Sharing the kinetic energy among the terms of the potential 0.25√r + 2r^(3/2) + r²

In the continuum in three dimensions, H = −∇² + V(r) (ħ = 1, mass ½), with V(r) = 0.25√r + 2r^(3/2) + r². Bound the lowest level E for ℓ = 0, ℓ = 4 and ℓ = 6 by splitting H into three one-term problems. Errors, in brackets, are relative to the kinetic energy.

Bounds are rounded outwards (lower ones down, upper ones up), and the scaled levels ε are rounded down. Errors come from the printed numbers.

Give each term a share x of T = −∇². The lowest level of a sum is at least the sum of the lowest levels, which by scaling are 0.25^(4/5) x^(1/5) ε for 0.25√r, 2^(4/7) x^(3/7) ε for 2r^(3/2) and √x ε for r². Each ε is the level for coefficients of unit size. It depends on λ, where the centrifugal term is (λ² − ¼)/r². For r², ε = 2 + 2λ. Validated node counts bound ε from below in the other cases. The best shares make ⟨T⟩ equal in the pieces' own ground states. Next, λ²/r² can have its own shares y, so that a piece's kinetic part is proportional to x(−d²/dr² − 1/(4r²)) + yλ²/r², and its own λ is λ√(y/x). The best y make the pieces agree on ⟨1/r²⟩ too. Moments are uncertified, as is a piece's slack, which is its energy in the true state minus its lowest level. Errors are measured from the middle of the true level's interval.

For ℓ = 0, λ = 0.5, and the true level has 5.363121 < E < 5.363122, ⟨T⟩ ≈ 2.37 and ⟨1/r²⟩ ≈ 3.23. With ε = 1.83339, 2.70809 and 3, equal shares give 0.485 + 2.513 + 1.732, or E ≥ 4.73 (27%), and ⟨T⟩ ≈ 0.291, 3.23 and 2.60. Shares 0.0243, 0.5747 and 0.401 give 0.28756 + 3.17383 + 1.89974, or E ≥ 5.3611 (0.085%), with ⟨T⟩ ≈ 2.37, 2.37 and 2.37, and ⟨1/r²⟩ ≈ 3.60, 3.27 and 3.16. With both kinds of share:
term | x | y | own λ | ε | level | ⟨1/r²⟩ | share of slack
0.25√r | 0.021 | 0.0302 | 0.59960 | 1.88778 | 0.28757 | 3.23 | 39%
2r^(3/2) | 0.569 | 0.5878 | 0.50819 | 2.72123 | 3.17563 | 3.23 | 20%
r² | 0.41 | 0.382 | 0.48262 | 2.96524 | 1.89868 | 3.24 | 41%
This sums to E ≥ 5.3618 (0.056%), so y removes 35% of the error. The radial function exp(−½(r/b)²) has ⟨H⟩ ≈ 1.5/b² + 0.259263√b + 2.55691b^(3/2) + 1.5b². At b = 0.796 that is 2.36736 + 0.23131 + 1.81587 + 0.95042, so E ≤ 5.3650 (0.079%). The radial function exp(−½(r/b)^1.9) has ⟨H⟩ ≈ 1.371388/b² + 0.264563√b + 2.7310902b^(3/2) + 1.642822b². At b = 0.761 that is 2.368051 + 0.230792 + 1.813064 + 0.951393, so E ≤ 5.36330 (0.0075%).

For ℓ = 4, λ = 4.5, and the true level has 17.454791 < E < 17.454792, ⟨T⟩ ≈ 7.93 and ⟨1/r²⟩ ≈ 0.322. With ε = 3.21233, 8.45069 and 11, equal shares give 0.851 + 7.842 + 6.351, or E ≥ 15.04 (30%), and ⟨T⟩ ≈ 0.510, 10.1 and 9.53. Shares 0.0108, 0.5082 and 0.481 give 0.42841 + 9.39559 + 7.62896, or E ≥ 17.4529 (0.024%), with ⟨T⟩ ≈ 7.93, 7.92 and 7.93, and ⟨1/r²⟩ ≈ 0.333, 0.324 and 0.320. With both kinds of share:
term | x | y | own λ | ε | level | ⟨1/r²⟩
0.25√r | 0.0078 | 0.0115 | 5.4640 | 3.43456 | 0.4291825 | 0.322
2r^(3/2) | 0.48 | 0.5135 | 4.6544 | 8.65589 | 9.3911326 | 0.322
r² | 0.5122 | 0.475 | 4.3335 | 10.667 | 7.6341745 | 0.322
This sums to E ≥ 17.45448 (0.0039%), so y removes 84% of the error. The radial function r⁴ exp(−½(r/b)^1.9) has ⟨H⟩ ≈ 4.743793/b² + 0.3901844√b + 7.888386b^(3/2) + 6.379558b². At b = 0.774 that is 7.918516 + 0.343274 + 5.371550 + 3.821840, so E ≤ 17.45518 (0.0049%).

For ℓ = 6, λ = 6.5, and the true level has 23.186678 < E < 23.186679, ⟨T⟩ ≈ 10.6 and ⟨1/r²⟩ ≈ 0.218. With ε = 3.65155, 11.0528 and 15, equal shares give 0.97 + 10.26 + 8.66, or E ≥ 19.8 (32%), and ⟨T⟩ ≈ 0.580, 13.2 and 13.0. Shares 0.00884, 0.489 and 0.50216 give 0.46786 + 12.08749 + 10.62949, or E ≥ 23.1848 (0.018%), with ⟨T⟩ ≈ 10.6, 10.6 and 10.6, and ⟨1/r²⟩ ≈ 0.223, 0.219 and 0.217. With both kinds of share:
term | x | y | own λ | ε | level | ⟨1/r²⟩
0.25√r | 0.0062 | 0.00924 | 7.9351 | 3.92353 | 0.468282 | 0.218
2r^(3/2) | 0.46 | 0.493 | 6.7291 | 11.344 | 12.085121 | 0.218
r² | 0.5338 | 0.49776 | 6.2767 | 14.5534 | 10.632949 | 0.218
This sums to E ≥ 23.18635 (0.0031%), so y removes 83% of the error. The radial function r⁶ exp(−½(r/b)^1.9) has ⟨H⟩ ≈ 6.371052/b² + 0.425302√b + 10.1144135b^(3/2) + 8.831908b². At b = 0.776 that is 10.580050 + 0.374652 + 6.914062 + 5.318363, so E ≤ 23.18713 (0.0043%).